Building a superpotential for the Lennard-Jones (12,6) potential, one function at a time

In the continuum in three dimensions, H = −∇² + V(r) (ħ = 1, mass ½), with V(r) = 1000(1/r¹² − 2/r⁶). Bound the lowest level E with ℓ = 0 and with ℓ = 1 by factorizing H. Errors are relative to the binding energy.

Bounds are rounded outwards (lower ones down, upper ones up). Errors come from the printed numbers, unless stated otherwise.

For ℓ = 0 and any φ(r), let A = d/dr − 1/r + φ. On reduced radial functions H = A†A + L, where L = V + φ′ + 2φ/r − φ², so E ≥ inf L (Barta), as A†A ≥ 0. If the solution of Au = 0 has a finite norm and energy, it gives the upper bound ⟨L⟩. Maximizing inf L is a convex problem. Of 31 candidate terms, each step adds the one that does best and can be rounded and proved in interval arithmetic, with near ties going to the shorter formula. A few of the others, picked by rank, are compared with it, using unrounded and uncertified optima. The tables give each step's bounds, L at a few radii, and the time to round and prove the lower bound. Errors are measured from the middle of the node count's interval.

1. Alone, r e^(−4r²) leaves an error of 21%. Using 1/r⁶ instead would make it about the same, and using e^(−5r) instead would make it about the same. With φ = −138r e^(−4r²), L = 1000/r¹² − 2000/r⁶ − 414e^(−4r²) + 1104r²e^(−4r²) − 19044r²e^(−8r²) ≥ −994, tightest at r ≈ 1.0.
2. Adding 1/r removes 97% of the error. That gain would be about as large with r/(0.04 + r²), 99% with 1/r³ and 19% with 1/r⁶. With φ = −1675r e^(−4r²) + 28.38/r, L = 1000/r¹² − 2000/r⁶ − 777.0444/r² + 90048e^(−4r²) + 13400r²e^(−4r²) − 2805625r²e^(−8r²) ≥ −825, tightest at r ≈ 0.97 and 1.1.
3. Adding 1/r⁵ removes 89% of the error. That gain would be 48% as large with 1/r⁶, 1.7% with 1/(2 + r) and 1.1% with 1/r³. With φ = 258r e^(−4r²) + 46.82/r − 54.04/r⁵, L = 1000/r¹² − 2920.3216/r¹⁰ + 3222.4256/r⁶ − 2145.2924/r² + 27884.64e^(−4r²)/r⁴ − 23385.12e^(−4r²) − 2064r²e^(−4r²) − 66564r²e^(−8r²) ≥ −821.12, tightest at r ≈ 0.94 and 1.0.
4. Adding r e^(−2r) removes 96% of the error. That gain would be 99.5% as large with r/√(25 + r²). With φ = 386r e^(−4r²) + 56.3/r − 57.6053/r⁵ − 60.9546r e^(−2r), φ′ = 386(1 − 8r²)e^(−4r²) − 56.3/r² + 288.0265/r⁶ + 60.9546(2r − 1)e^(−2r) and L ≥ −820.658, tightest at r ≈ 0.92, 1.0 and 1.1.

A validated node count gives −820.637432 < E < −820.637430.
step | lower | error | upper | error | L(0.9) | L(0.97) | L(1) | L(1.1) | time
1 | −994 | 21% | u ∉ L² | – | −227 | −955 | −994 | −804 | 20 ms
2 | −825 | 0.53% | ∞ | – | −715.9 | −824.9 | −823.5 | −824.5 | 40 ms
3 | −821.12 | 0.059% | −820.6324 | 0.00061% | −819.18 | −820.92 | −820.91 | −820.37 | 60 ms
4 | −820.658 | 0.0025% | −820.637385 | 5.6×10⁻⁶% | −820.598 | −820.644 | −820.657 | −820.658 | 0.1 s

Refitting without one term multiplies the final unrounded error by 38 (r e^(−4r²)), 140 (1/r), 210 (1/r⁵) and 23 (r e^(−2r)). At step 4 the dual optimum (uncertified), the lowest-energy distribution that these terms can't rule out, puts probabilities 0.0636, 0.6076 and 0.3288 at r ≈ 0.9183, 1.001 and 1.104. Its ⟨r⟩ ≈ 1.03 and ⟨V⟩ ≈ −906 compare with the true 1.03 and −905.

For ℓ = 1, L = V + φ′ + 4φ/r − φ².

1. Alone, a constant leaves an error of 22%. Using r/√(25 + r²) instead would make it about the same, and using r/(25 + r²) instead would make it about the same. With φ = 2, L = 1000/r¹² − 2000/r⁶ + 8/r − 4 ≥ −997, tightest at r ≈ 1.0.
2. Adding r e^(−4r²) removes 96% of the error. That gain would be 99% as large with 1/r⁶. With φ = 24.7 − 1408r e^(−4r²), L = 1000/r¹² − 2000/r⁶ + 98.8/r − 610.09 − 7040e^(−4r²) + 69555.2r e^(−4r²) + 11264r²e^(−4r²) − 1982464r²e^(−8r²) ≥ −825.8, tightest at r ≈ 0.98 and 1.1.
3. Adding 1/r⁶ removes 71% of the error. That gain would be 61% as large with r e^(−5r). With φ = 28.64 − 364r e^(−4r²) − 23.34/r⁶, L = 455.2444/r¹² + 46.68/r⁷ − 663.0848/r⁶ + 114.56/r − 820.2496 − 16991.52e^(−4r²)/r⁵ − 1820e^(−4r²) + 20849.92r e^(−4r²) + 2912r²e^(−4r²) − 132496r²e^(−8r²) ≥ −820.8, tightest at r ≈ 0.99 and 1.2.

A validated node count gives −818.7349 < E < −818.7348.
step | lower | error | upper | error | L(0.9) | L(0.97) | L(1) | L(1.1) | time
1 | −997 | 22% | ∞ | – | −218 | −956 | −996 | −807 | 20 ms
2 | −825.8 | 0.86% | ∞ | – | −652.7 | −824.2 | −825.0 | −823.5 | 40 ms
3 | −820.8 | 0.25% | −818.674 | 0.0074% | −766.7 | −819.9 | −820.6 | −820.0 | 80 ms

At step 2 the dual optimum (uncertified), the lowest-energy distribution that these terms can't rule out, puts probabilities 0.7045 and 0.2955 at r ≈ 0.9852 and 1.137. Its ⟨r⟩ ≈ 1.03 and ⟨V⟩ ≈ −909 compare with the true 1.03 and −905.

These factorizations alone put the excitation energy below 2.0.